A strict-correlation bound on the ground state of four electrons hopping on 5 sites in a row

A finite lattice model has four spin-½ electrons, at most two per site. The sites are at A 0, B 1, C 2, D 3, E 4. The Coulomb pair energy 60/r is rounded to w = 60, 30, 20, 15 at distances r = 1, 2, 3, 4. A pair on one site has w = 90. An attraction −w to E (−90 on the site itself) gives the rounded site energies v = A −15, B −20, C −30, D −60, E −90. With n_i counting the particles on site i, the Hamiltonian is Ĥ = T + Σ v_i n_i + W, where W is the total repulsion and T hops with amplitude −t = −5 along the bonds AB, BC, CD, DE. E₀ is its lowest eigenvalue.

Bounds are rounded outwards (lower ones down, upper ones up). Gaps come from the printed numbers.

The pair energies are
   A  B  C  D  E
A 90 60 30 20 15
B    90 60 30 20
C       90 60 30
D          90 60
E             90

Upper bounds. Without hopping, the best configuration (list of occupied sites) is ACEE, with repulsion 30 + 15 + 15 + 30 + 30 + 90 = 210 and site energy −225, so E₀ ≤ −15. A trial vector from diagonalizing 100 states of least |S_z| gives E₀ ≤ −19.50, with ⟨n⟩ = A 0.98, B 0.08, C 0.89, D 0.08, E 1.96 (rounding makes them total 3.99). Gaps are relative to the 4.50 that hopping gains.

Lower bounds. For any potential u, Ĥ = (T + Σ (v_i + u_i) n_i) + (W − Σ u_i n_i). The first part describes free fermions, and is at least the sum of its lowest filled levels, which are rounded down here. The second is classical, and is at least its minimum over the 45 configurations.
1. Take u = 0. The filled levels sum to −2·90.83 − 2·60.02 = −301.70. The classical minimum is 205, at ABDE. So E₀ ≥ −96.70 (gap 1716%).
2. Take u = −v, which leaves bare hopping. The filled levels sum to −2·8.67 − 2·5.00 = −27.34. The classical minimum is 210 − 225 = −15, at ACEE. So E₀ ≥ −42.34 (gap 508%).
3. Take the mean field of the trial occupations, Σ_{j≠i} w_ij ⟨n_j⟩ + 45⟨n_i⟩, rounded and shifted: u = (0, 50, 31, 90, 29). The filled levels sum to −2·61.28 − 2·15.57 = −153.70. The classical minimum is 250 − 230 = 20, at ABDD (tied with BBDD). So E₀ ≥ −133.70 (gap 2538%).
4. Maximize over u, which is Kohn–Sham theory with the strictly correlated functional, and round: u = (0, 23, 16, 59, 71). The filled levels sum to −2·20.67 − 2·17.36 = −76.06. The classical minimum is 205 − 153 = 52, at ABDE (tied with ACEE). So E₀ ≥ −24.06 (gap 101%).

Before u is rounded, mixtures of the free ground states and of the classical minima share one density, A 1.00, B 0.20, C 0.80, D 0.20, E 1.80 (uncertified). The determinant of the filled levels is itself a trial state, with energy at most 7.0, which is worse than not hopping at all. The gap of 4.56 has two sources: the trial vector lies 3.05 above step 4's sum of levels and 1.51 above its classical minimum. Eight of the vector's likeliest configurations are
configuration | repulsion W | Σu | W − Σu above its minimum | probability
ACEE | 30 + 15 + 15 + 30 + 30 + 90 = 210 | 158 | 0 | 0.842
ABEE | 60 + 15 + 15 + 20 + 20 + 90 = 220 | 165 | 3 | 0.053
ADEE | 20 + 15 + 15 + 60 + 60 + 90 = 260 | 201 | 7 | 0.041
ACDE | 30 + 20 + 15 + 60 + 30 + 60 = 215 | 146 | 17 | 0.033
BCEE | 60 + 20 + 20 + 30 + 30 + 90 = 250 | 181 | 17 | 0.019
ABDE | 60 + 20 + 15 + 30 + 20 + 60 = 205 | 153 | 0 | 0.0049
BBEE | 90 + 20 + 20 + 20 + 20 + 90 = 260 | 188 | 20 | 0.0020
BDEE | 30 + 20 + 20 + 60 + 60 + 90 = 280 | 224 | 4 | 0.0019

Changing the hopping, with u optimized anew and each gap relative to that hopping's gain:
t | E₀ ≥, with u = 0 | E₀ ≥, best u | E₀ ≤ | gap
1 | −95.1 | −15.402 | −15.185 | 117%
3 | −95.7 | −18.51 | −16.65 | 113%
5 | −96.7 | −24.06 | −19.50 | 101%
10 | −101.9 | −43.24 | −31.76 | 68%
30 | −162.2 | −136.31 | −114.96 | 21%
100 | −521.6 | −497.78 | −473.60 | 5.3%